Three proposed lower bounds for masses 2, 1 and 1 and charges −1, −1 and 3

In the 3D continuum (ħ = 1), three particles with masses 2, 1 and 1 and charges −1, −1 and 3 have
H = p₁²/4 + p₂²/2 + p₃²/2 + 1/r₁₂ − 3/r₁₃ − 3/r₂₃.
E is the bottom of the spectrum at zero total momentum, with no exchange symmetry imposed.
Test these claims.
(a) Particle 1 has at least −3, and screens particle 2's attraction from 3 to 2, so E ≥ −3 − (1/2)·2²/2.
(b) With reduced masses 2/3 and 1/2, the cross term p₁·p₂ vanishes for s orbitals and the repulsion is positive, so E ≥ −3 − 9/4.
(c) Give each attracted particle half of p₃²/2, for reduced masses 1 and 2/3, and drop the repulsion: E ≥ −1·3²/2 − (2/3)·3²/2.

Final and intermediate bounds are rounded outwards (lower ones down, upper ones up), with their coefficients rounded in the safe direction. Gaps come from the printed bounds.

1. A trial state. Any state's mean energy bounds E from above. Put r₁₂ = x + y, r₁₃ = x + z, r₂₃ = y + z, with volume r₁₂r₁₃r₂₃ dx dy dz. For the weight exp(−αx − βy − γz), let Π = αβγ. In units of 1/Π³, the overlap (the integral of 1) is 2(α + β + γ)(αβ + αγ + βγ) − 4Π, and the integral of 1/r₁₂ is 2α²β² + (α + β + γ)Π. By parts, ψ = e^(−F) has ⟨p²⟩ = ⟨∇²F⟩/2. Take ψ = exp(−r₁₂/2 − 5r₁₃/2 − 3r₂₃/2).
ψ² has (α, β, γ) = (6, 4, 8), Π = 192 and overlap 2·18·104 − 4·192 = 2976. 1/r₁₂ gives 2·24² + 3456 = 4608, 1/r₁₃ gives 2·48² + 3456 = 8064 and 1/r₂₃ gives 2·32² + 3456 = 5504.
Then p₁² gives (1/2)·4608 + (5/2)·8064 = 22464, p₂² gives (1/2)·4608 + (3/2)·5504 = 10560 and p₃² gives (5/2)·8064 + (3/2)·5504 = 28416. The kinetic energy is (1/4)·22464 + (1/2)·10560 + (1/2)·28416 = 25104 and the net attraction is −4608 + 3·8064 + 3·5504 = 36096.
Multiplying the exponents by λ gives ⟨H⟩ ≤ 8.4355λ² − 12.129λ. At λ ≈ 0.7189, E ≤ −12.129²/(4·8.4355) ≤ −4.359.

2. A bound that holds. Since p₃² = (p₁ + p₂)² = p₁²/6 − p₂²/5 + 1.2((5/6)p₁ + p₂)², the kinetic energy is at least that of masses 3/2 and 5/4 around a fixed centre. Without 1/r₁₂ the ground state is exp(−9r₁₃/2 − 15r₂₃/4), at −27/4 − 45/8 = −99/8, and the next level is 135/32 higher. The bare ground state has ⟨r₁₂⟩ = 3/9 + 3/(15/2) − (3·(9/2)² + 7·(9/2)·(15/4) + 3·(15/4)²)/(2·(33/4)³) ≤ 0.5365, so by Cauchy–Schwarz 1/r₁₂ is at least 1/0.5365 times its projector. That lifts this one state and leaves the next level where it is.
E ≥ −99/8 + min(1/0.5365, 135/32) ≥ −10.512.

3. The claims.
(a) comes to −4, and is false: the trial state lies at least 0.359 below it. By Newton's theorem 1/r₂₃ is the most that a spherical cloud can repel, so this is an upper bound.
(b) comes to −5.25, which the bounds here don't decide. The argument fails. The term p₁·p₂ takes both signs, and a correlated state can make it negative.
(c) comes to −7.5, and is sound. The two atoms don't commute, but a sum of operators is at least the sum of their minima.

Result: −7.5 ≤ E ≤ −4.359. Relative to the trial state's total binding, 4.359, the gaps are 141% (Bazley) and 72.1% (claim (c)).